Bounds on the energy of partial flattening of GeH₄

GeH₄ has two equal GeH₂ wedges of angle ∠HGeH, one opening towards +z in the xz plane and one towards −z in the yz plane. The geometries, and the symmetries whose lowest states are wanted, are (each labelled in its own group):
∠HGeH | Ge–H | state | configuration
109.5° | 1.54 Å | ¹A₁ in C₂v | 8a₁² 4b₁² 4b₂² 9a₁²
130° | 1.55 Å | ¹A₁ in C₂v | 8a₁² 4b₁² 4b₂² 9a₁²
150° | 1.56 Å | ¹A₁ in C₂v | 8a₁² 4b₁² 4b₂² 9a₁²

At each geometry Ĥ is the Coulomb Hamiltonian of 8 electrons (28 more are frozen) in 8 orbitals: the highest occupied orbitals of restricted Hartree–Fock in cc-pVDZ, and the virtual combinations that complete the STO-3G space by largest overlap. Its rounded integrals define a finite-basis problem, not the continuum one. Bound the energy differences, in mEh, from k Lanczos steps on each Hartree–Fock (HF) determinant. Bounds are rounded outwards. Widths are taken from the printed bounds; other table entries, intermediate steps and diagnostics use unrounded values.

As exceptions, Ritz differences, bounds on differences and percentages based on them come from bounds that are already rounded. The percentage after “at least” is rounded down.

Count each spectrum from its own HF energy (−2077.643 Eh at 109.5°), so that the first Lanczos element is a₁ = 0. Later diagonal elements are a_k, and off-diagonal ones b_k. β is the second level rounded down, proved by an untimed Cholesky factorization of the whole matrix with its lowest state lifted. Percentages are the largest uncertified weights of excitations.
∠HGeH | HF energy | states | second level | β | largest part of b₁² | b₁ | a₂ | b₂
109.5° | 0 | 492 | 72% 9a₁ → 10a₁ | 517 | 7.6% 4b₂² → 5b₂² | 254.23 | 1245.95 | 425.22
130° | 19.1269 | 492 | 87% 9a₁ → 10a₁ | 384 | 8.0% 8a₁ 9a₁ → 10a₁ 11a₁ | 256.51 | 1226.38 | 442.53
150° | 69.4009 | 492 | 88% 9a₁ → 10a₁ | 231 | 7.9% 8a₁ 9a₁ → 10a₁ 11a₁ | 260.25 | 1202.47 | 474.71

The lowest Ritz value U is an upper bound, and Temple's U − σ²/(β − U) a lower one. Lehmann's, the best from the same moments, is the lowest level after adding the diagonal element that makes β an eigenvalue. Take k = 2. At 109.5°, U = 1245.95/2 − √(1245.95²/4 + 254.23²) ≈ −49.88, with the residual σ = 425.22×49.88/√(254.23² + 49.88²) = 81.87, so Temple gives −49.88 − 81.87²/566.88 ≈ −62. Lehmann's extra element is 517 + 425.22²/(1245.95 − 517 + 254.23²/517) = 728.7, which gives −60.1. At 150°, U = 1202.47/2 − √(1202.47²/4 + 260.25²) ≈ −53.91, with the residual σ = 474.71×53.91/√(260.25² + 53.91²) = 96.29, so Temple gives −53.91 − 96.29²/284.91 ≈ −86.5. Lehmann's extra element is 231 + 474.71²/(1202.47 − 231 + 260.25²/231) = 409.2, which gives −82.1.

To enclose the difference between 150° and 109.5° (uncertified, 62.51), start from that of the HF energies, add a bound on the first one's correlation energy, and subtract the opposite bound on the second's. The correlation energies shown use Lehmann's bound:
k | ms | correlation, 109.5° | correlation, 150° | Ritz difference (no bound) | Temple | Lehmann | width/difference
1 | 0.6 | [−125.1, 0] | [−293.2, 0] | 69.4 | [−223.8, 194.6] | [−223.8, 194.6] | 6.7
2 | 1 | [−60.1, −49.8] | [−82.1, −53.9] | 65.3 | [32.7, 77.3] | [37.1, 75.7] | 0.62
3 | 1 | [−54.2, −53.1] | [−63.6, −59.0] | 63.50 | [57.8, 64.9] | [58.9, 64.7] | 0.093
4 | 2 | [−53.60, −53.45] | [−61.0, −59.8] | 63.05 | [61.35, 63.24] | [61.85, 63.21] | 0.022
6 | 3 | [−53.510, −53.503] | [−60.45, −60.27] | 62.63 | [62.193, 62.643] | [62.453, 62.641] | 0.0030
8 | 4 | [−53.507, −53.505] | [−60.405, −60.381] | 62.52 | [62.446, 62.527] | [62.500, 62.527] | 0.00043

Against the uncertified −53.506 and −60.40, the printed upper bounds at k = 4 are off by 0.056 and 0.6, which cancel to 0.544 in their difference. In the enclosure they add, along with Lehmann's 0.094 and 0.6, to 1.35 before its own rounding. The first row to prove that 150° lies above 109.5° is k = 2. Correlation within this space lowers the difference by at least 9.9%.

∠HGeH | largest weights (uncertified) | correlation, k = 8 | above 109.5° | kJ/mol | CCSD(T), kJ/mol
109.5° | 96% RHF | [−53.507, −53.505] | 0 | 0 | 0
130° | 95% RHF | [−55.924, −55.921] | [16.707, 16.713] | [43.86, 43.88] | 44.2
150° | 94% RHF | [−60.405, −60.381] | [62.500, 62.527] | [164.09, 164.17] | 163.3

No other symmetry of the same spin in this space falls below these bounds. So in this model any path from 109.5° through the 150° geometry climbs at least 164.09 kJ/mol; other paths are not bounded. The last column, uncertified, correlates the valence electrons in all of cc-pVDZ. It agrees to 1% for 150°.